Consistent marginals for the spin-(1, ½) Heisenberg two-leg ladder with four-spin exchange

Each cell n ∈ ℤ has spins aₙ and bₙ of lengths 1 and ½ (ħ = 1), and

H = Σₙ [aₙ·aₙ₊₁ + bₙ·bₙ₊₁ + aₙ·bₙ − (aₙ·aₙ₊₁)(bₙ·bₙ₊₁)].

Bound the ground-state energy per cell, e, by requiring a cluster's density matrix to look translation invariant.

Gaps and percentages come from the printed, rounded numbers, unless stated otherwise.

On the consecutive sites a₁, b₁, a₂, b₂, a₃ (written a₁…a₃), sharing each term equally among its copies gives

K = (1/2) (a₁·a₂ + a₂·a₃ + a₁·b₁ + a₂·b₂) + b₁·b₂ − (a₁·a₂)(b₁·b₂),

whose translates add up to H. The lowest sectors of K begin at −2.691 for total spin 0 (4 multiplets), −3.69103 for 1 (9) and −2.043 for 2 (8). So e ≥ −3.692 (bounds are verified and rounded outwards). Averaged over translations, the true state has the same reduced density matrix (marginal) on a₁b₁a₂ and a₂b₂a₃, and minimizing ⟨K⟩ under that condition raises the bound to −3.521. To see what matters, each row below requires one more operator to have the same mean on all its copies in the cluster. Each was picked for its gain and simplicity, from up to 13 tried at that step.

operator | copies' means in the previous optimal density matrix | e ≥ | part of the full gain so far | lost if only this row is dropped (from unrounded values)
aₙ·aₙ₊₁ | −1.76, −1.00 | −3.573 | 70% | 73%
bₙ·aₙ₊₁ | 0.297, 0.232 | −3.533 | 93% | 20%
aₙ·bₙ | −0.349, −0.291 | −3.527 | 96% | 6%
{bₙ·aₙ, aₙ·aₙ₊₁} (anticommutator) | 0.62, 0.81 | −3.522 | 99% | 3%

The multipliers of these conditions add terms that cancel between translates. Rounded, they give the certificate

K′ = 0.1 a₁·a₂ + 0.9 a₂·a₃ + b₁·b₂ + 0.2 a₁·b₁ + 0.8 a₂·b₂ − (a₁·a₂)(b₁·b₂) + 0.9 b₁·a₂ − 0.9 b₂·a₃ − 0.1 {b₁·a₁, a₁·a₂} + 0.1 {b₂·a₂, a₂·a₃}.

The lowest sectors of K′ begin at −2.821 for total spin 0, −3.524 for 1 and −2.492 for 2. So e ≥ −3.524. The last row's −3.522 uses the multipliers before rounding, and the full −3.521 uses all the conditions, in separate certificates.

Matrix-product states of bond dimension χ give e ≤ −2.473 (χ = 2), −2.824 (χ = 4), −2.891 (χ = 8), −2.914 (χ = 16) and −2.918 (χ = 32). The best product state found has −2.000, so the correlation energy is about 0.918. The table's three lower bounds impose no condition, equal means for the terms of H, and equal marginals. The gap from the third to −2.918 is given relative to the correlation energy.

best cluster tried of each length | states | no condition | terms of H | marginals | gap | time
a₁…b₂ | 36 | −4.398 | −4.398 | −4.398 | 161% | 0.05 s
a₁…a₃ | 108 | −3.692 | −3.568 | −3.521 | 66% | 0.1 s
b₁…a₄ | 216 | −3.402 | −3.161 | −3.118 | 22% | 0.1 s
b₁…b₄ | 432 | −3.208 | −3.111 | −3.098 | 20% | 0.2 s
a₁…b₄ | 1296 | −3.311 | −3.099 | −3.098 | 20% | 0.4 s
a₁…a₅ | 3888 | −3.143 | −3.030 | −2.994 | 8.3% | 6 s

Hence −2.994 ≤ e ≤ −2.918. The lower bound comes from the marginals on a₁…a₅, by a separate certificate that is not printed. On a₁…a₅, operators outside H close 32% of the gap left at −3.030.

uncertified mean | optimum on 5 spins | on 9 | trial state
aₙ·aₙ₊₁ | −1.486 | −1.330 | −1.272
bₙ·bₙ₊₁ | −0.696 | −0.387 | −0.367
aₙ·bₙ | −0.290 | −0.621 | −0.648
(aₙ·aₙ₊₁)(bₙ·bₙ₊₁) | 1.049 | 0.655 | 0.632
bₙ·aₙ₊₁ | 0.262 | 0.410 | 0.405
{bₙ·aₙ, aₙ·aₙ₊₁} | 0.701 | 1.319 | 1.307

The optimum has entropy 1.59 bits on a₁…a₃ but 2.73 on a₁b₁a₂, a drop that no translation-invariant state can have. On a₁…a₅ the drop is 0.57 bits.

With coefficient g on O = (aₙ·aₙ₊₁)(bₙ·bₙ₊₁), equal marginals within a₁…b₄ and freshly optimized trial states with χ ≤ 16 give:

g | e ≥ | e ≤ | product state | gap | ⟨O⟩ at the optimum | in the trial state
−0.25 | −2.588 | −2.460 | −1.813 | 20% | 0.641 | 0.576
−0.5 | −2.752 | −2.607 | −1.875 | 20% | 0.668 | 0.597
−1 | −3.098 | −2.914 | −2.000 | 20% | 0.713 | 0.629
−1.5 | −3.463 | −3.235 | −2.125 | 21% | 0.748 | 0.652
−2 | −3.844 | −3.566 | −2.250 | 21% | 0.775 | 0.670